Entropy of ternary arrays with restricted plaquette sums

Each site of the infinite square lattice holds 0, 1 or 2, and every 2×2 block must sum to 0, 1, 2, 3 or 4. All such arrays have weight 1. Bound κ = lim Z^(1/N), where Z sums these weights on a rectangle of N sites with free boundaries. The entropy per site is ln κ.

Bounds are rounded outwards (lower ones down, upper ones up). Gaps and percentages come from the printed numbers.

Let λₙ and μₙ be the growth factors of Z per row on an open strip and on a cylinder, with rows of n sites. Building Z column by column instead uses a matrix S that is symmetric, because the weights are mirror symmetric. Rayleigh's principle for S, with half of a strip as trial vector, gives κ^(n−m) ≥ λₙ/λₘ for odd m < n, and tr Sⁿ gives κⁿ ≤ μₙ for even n (Calkin–Wilf).

Each growth factor is the top eigenvalue of a transfer matrix T. Rows equivalent under spatial symmetry form one class, as do those joined by a slash, which continue alike. Entry (i, j) sums the weights of all rows of class j that can follow one of class i. Rows that are forbidden, or that nothing can follow, are left out.

Strip of 1, on 0, 1, 2: T = [1 1 1; 1 1 1; 1 1 1], so λ₁ = 3.
Strip of 2, on 00, 01, 02/11, 12, 22: T = [1 2 3 2 1; 1 2 3 2 0; 1 2 3 0 0; 1 2 0 0 0; 1 0 0 0 0] has the characteristic factor x⁴ − 8x³ + 9x² + 5x − 6, so λ₂ ≈ 6.5248. Closing it changes nothing, so μ₂ = λ₂.
Strip of 3, on 000, 001, 002, 010/101, 011/102, 012, 020/111/202, 021/112, 022, 121/212, 122, 222: T = [1 2 2 2 4 2 3 4 2 2 2 1; 1 2 2 2 4 2 3 4 1 2 1 0; 1 2 2 2 4 1 3 2 1 0 0 0; 1 2 2 2 4 2 3 4 0 2 0 0; 1 2 2 2 4 1 3 2 0 0 0 0; 1 2 1 2 2 1 0 0 0 0 0 0; 1 2 2 2 4 0 3 0 0 0 0 0; 1 2 1 2 2 0 0 0 0 0 0 0; 1 1 1 0 0 0 0 0 0 0 0 0; 1 2 0 2 0 0 0 0 0 0 0 0; 1 1 0 0 0 0 0 0 0 0 0 0; 1 0 0 0 0 0 0 0 0 0 0 0] maps (114, 111, 97, 109, 95, 55, 86, 52, 20, 34, 14, 7) to (1847, 1806, 1565, 1772, 1545, 896, 1386, 841, 322, 554, 225, 114), so 225/14 ≤ λ₃ ≤ 554/34. Numerically, λ₃ ≈ 16.217.
Cylinder of 3, on 000, 001, 002, 011, 012, 022, 111, 112, 122, 222: T = [1 3 3 3 6 3 1 3 3 1; 1 3 3 3 6 1 1 3 1 0; 1 3 3 3 2 1 1 0 0 0; 1 3 3 3 4 0 1 1 0 0; 1 3 1 2 1 0 0 0 0 0; 1 1 1 0 0 0 0 0 0 0; 1 3 3 3 0 0 1 0 0 0; 1 3 0 1 0 0 0 0 0 0; 1 1 0 0 0 0 0 0 0 0; 1 0 0 0 0 0 0 0 0 0] maps (266, 252, 195, 215, 126, 51, 173, 88, 37, 19) to (3728, 3533, 2728, 3017, 1773, 713, 2425, 1237, 518, 266), so 713/51 ≤ μ₃ ≤ 1773/126. Numerically, μ₃ ≈ 14.025.
Cylinder of 4, on 0000, 0001, 0002, 0011, 0012, 0022, 0101, 0102/0111, 0112, 0121, 0122, 0202/1111, 0212/1112, 0222, 1122, 1212, 1222, 2222: T = [1 4 4 4 8 4 2 8 8 4 8 3 8 4 4 2 4 1; 1 4 4 4 8 2 2 8 8 4 4 3 8 1 2 2 1 0; 1 4 4 4 4 2 2 8 4 1 2 3 2 1 0 0 0 0; 1 4 4 4 6 1 2 8 6 2 2 3 4 0 1 0 0 0; 1 4 2 3 3 1 2 4 2 1 1 0 0 0 0 0 0 0; 1 2 2 1 2 1 0 0 0 0 0 0 0 0 0 0 0 0; 1 4 4 4 8 0 2 8 8 4 0 3 8 0 0 2 0 0; 1 4 4 4 4 0 2 8 4 1 0 3 2 0 0 0 0 0; 1 4 2 3 2 0 2 4 2 0 0 0 0 0 0 0 0 0; 1 4 1 2 2 0 2 2 0 1 0 0 0 0 0 0 0 0; 1 2 1 1 1 0 0 0 0 0 0 0 0 0 0 0 0 0; 1 4 4 4 0 0 2 8 0 0 0 3 0 0 0 0 0 0; 1 4 1 2 0 0 2 2 0 0 0 0 0 0 0 0 0 0; 1 1 1 0 0 0 0 0 0 0 0 0 0 0 0 0 0 0; 1 2 0 1 0 0 0 0 0 0 0 0 0 0 0 0 0 0; 1 4 0 0 0 0 2 0 0 0 0 0 0 0 0 0 0 0; 1 1 0 0 0 0 0 0 0 0 0 0 0 0 0 0 0 0; 1 0 0 0 0 0 0 0 0 0 0 0 0 0 0 0 0 0] maps (140, 134, 104, 114, 66, 26, 128, 101, 62, 47, 20, 82, 42, 11, 15, 27, 8, 4) to (4864, 4641, 3604, 3969, 2301, 888, 4460, 3501, 2142, 1645, 692, 2858, 1466, 378, 522, 932, 274, 140), so 888/26 ≤ μ₄ ≤ 140/4. Numerically, μ₄ ≈ 34.723.

Each eigenvalue lies between a Rayleigh quotient and the largest ratio (Tv)ᵢ/vᵢ of a positive vector (Collatz–Wielandt), and what follows uses those enclosures unrounded, or the exact values. The table takes the best m, and gives the least gap so far in ln κ over the entropy, Δ ≈ 0.885 per site.
n | m | κ ≥ | κ ≤ | gap/Δ | time
2 | 1 | 2.1749 | 2.5544 | 18% | <0.01 s
3 | 1 | 2.3249 | – | 11% | <0.01 s
4 | 3 | 2.3985 | 2.4275 | 1.4% | <0.01 s
5 | 3 | 2.4146 | – | 0.60% | <0.01 s
6 | 5 | 2.4205 | 2.4236 | 0.14% | 0.01 s
7 | 5 | 2.4223 | – | 0.061% | <0.01 s
8 | 7 | 2.42297 | 2.42332 | 0.016% | 0.09 s
9 | 7 | 2.42319 | – | 0.0061% | 0.07 s
10 | 9 | 2.423257 | 2.423297 | 0.0019% | 0.8 s
11 | 9 | 2.423282 | – | 0.00070% | 0.6 s
12 | 11 | 2.4232908 | 2.4232954 | 0.00021% | 9 s

Parity matters here: λ₃/λ₂ = 2.485 exceeds κ and μ₃^(1/3) = 2.412 is below κ. In ln κ, the row n = 4 lies 1.2% of Δ below the best lower bound and 0.20% above the best upper one, whereas the naive λ₄^(1/4) = 2.497 lies 3.4% above the upper.

Altogether 0.8851264 ≤ ln κ ≤ 0.8851284. Averaging each interaction independently, like Pauling, gives κ ≈ 3 × 50/81 = 1.8519, whose logarithm lies 30% of Δ below the lower bound.